14 free fermions in a polyomino of 15 squares

· A · · · ·
B C D E · ·
F G H I · ·
J K L M N O

A to O are unit squares. Spinless fermions fill the lowest 14 levels λₙ of the continuum −∇² in their union, which has hard walls. Bound each level and the total energy. How evenly do they spread?

Bounds are rounded outwards (lower ones down, upper ones up). Gaps and percentages come from the printed bounds.

With area 15, the Li–Yau bound on the sum is 2π×14²/15 ≥ 82.10. Cutting the region into rectangles, and freeing each side that isn't entirely wall, lowers every level. A rectangle's levels are π² times the sum of (half-waves/length)² along x and y:

piece | size | hard on | levels/π²
A | 1×1 | left, right, top | 1 + (1/2)² = 5/4; too high: 1 + (3/2)² = 13/4
BCDEFGHIJKLM | 4×3 | left, bottom | (1/8)² + (1/6)² = 25/576; (3/8)² + (1/6)² = 97/576; (1/8)² + (1/2)² = 17/64; (3/8)² + (1/2)² = 25/64; (5/8)² + (1/6)² = 241/576; (5/8)² + (1/2)² = 41/64; (1/8)² + (5/6)² = 409/576; (7/8)² + (1/6)² = 457/576; (3/8)² + (5/6)² = 481/576; (7/8)² + (1/2)² = 65/64; (5/8)² + (5/6)² = 625/576; (9/8)² + (1/6)² = 745/576; too high: (1/8)² + (7/6)² = 793/576
NO | 2×1 | right, bottom, top | (1/4)² + 1 = 17/16; too high: (3/4)² + 1 = 25/16

Hard partitions raise every level:

piece | size | levels/π²
A | 1×1 | too high: 1 + 1 = 2
BCDEFGHIJKLM | 4×3 | (1/4)² + (1/3)² = 25/144; (1/2)² + (1/3)² = 13/36; (1/4)² + (2/3)² = 73/144; (3/4)² + (1/3)² = 97/144; (1/2)² + (2/3)² = 25/36; (3/4)² + (2/3)² = 145/144; (1/4)² + 1 = 17/16; 1 + (1/3)² = 10/9; (1/2)² + 1 = 5/4; 1 + (2/3)² = 13/9; (3/4)² + 1 = 25/16; (5/4)² + (1/3)² = 241/144; (1/4)² + (4/3)² = 265/144; too high: 1 + 1 = 2
NO | 2×1 | (1/2)² + 1 = 5/4; too high: 1 + 1 = 2

Crouzeix–Raviart levels μₙ on triangles of diameter at most h give 1/λₙ ≤ 1/μₙ + (0.1893h)² (Liu). This proves λ₁₆ ≥ 18.1, which lets the Lehmann–Goerisch method turn 15 piecewise polynomial Ritz functions into lower bounds. Level by level, there are four lower bounds and two upper ones:

n | ≥ cut | ≥ enclosing 6×4 box | ≥ Liu | ≥ Lehmann | ≤ Ritz | ≤ partitioned
1 | 0.42 | 0.89 | 1.64 | 1.65210 | 1.65212 | 1.72
2 | 1.66 | 1.71 | 3.46 | 3.48333 | 3.48334 | 3.57
3 | 2.62 | 2.74 | 4.69 | 4.72955 | 4.72957 | 5.01
4 | 3.85 | 3.08 | 6.37 | 6.43289 | 6.43291 | 6.65
5 | 4.12 | 3.56 | 6.59 | 6.63687 | 6.63689 | 6.86
6 | 6.32 | 4.93 | 9.08 | 9.19413 | 9.19418 | 9.94
7 | 7.00 | 5.00 | 9.56 | 9.68070 | 9.68075 | 10.49
8 | 7.83 | 5.82 | 10.50 | 10.61614 | 10.61619 | 10.97
9 | 8.24 | 6.64 | 11.13 | 11.23844 | 11.23851 | 12.34
10 | 10.02 | 6.85 | 11.89 | 12.03147 | 12.03155 | 12.34
11 | 10.48 | 7.47 | 13.21 | 13.39463 | 13.39475 | 14.26
12 | 10.70 | 8.01 | 14.21 | 14.43775 | 14.43798 | 15.43
13 | 12.33 | 9.32 | 14.77 | 14.99513 | 14.99532 | 16.52
14 | 12.76 | 9.93 | 15.79 | 16.02855 | 16.02931 | 18.17

Below, bracketing sums the cut and partitioned columns, and the finer Liu row and the last row sum theirs. The other rows are separate runs. Rows with a polynomial degree use Lehmann–Goerisch and Ritz, on meshes that are plain or graded towards the re-entrant corners. Liu's totals are compared with the last upper bound.

method | size | total ≥ | total ≤ | gap/upper | time
bracketing | 3 and 3 pieces | 98 | 145 | 32% | –
Liu, h = 0.50 | 340 edges | 114.4 | – | 15% | 50 ms
Liu, h = 0.13 | 5680 edges | 132.8 | – | 1.3% | 0.6 s
degree 2 | 101 functions | no bound, as Ritz value 15 is 18.59 | 140.1 | – | 5 ms
degree 3 | 241 functions | 132.3 | 135.1 | 2.1% | 20 ms
degree 3, graded | 547 functions | 133.4 | 134.9 | 1.1% | 30 ms
degree 5, graded | 2441 functions | 134.5516 | 134.5534 | 0.0013% | 0.1 s

A uniform gas would have 0.933 particles per unit area. The trial determinant has these densities, uncertified:

   · 0.56    ·    ·    ·    ·
0.72 1.25 1.00 0.77    ·    ·
1.03 1.29 1.24 1.01    ·    ·
0.79 1.02 1.02 0.99 0.77 0.54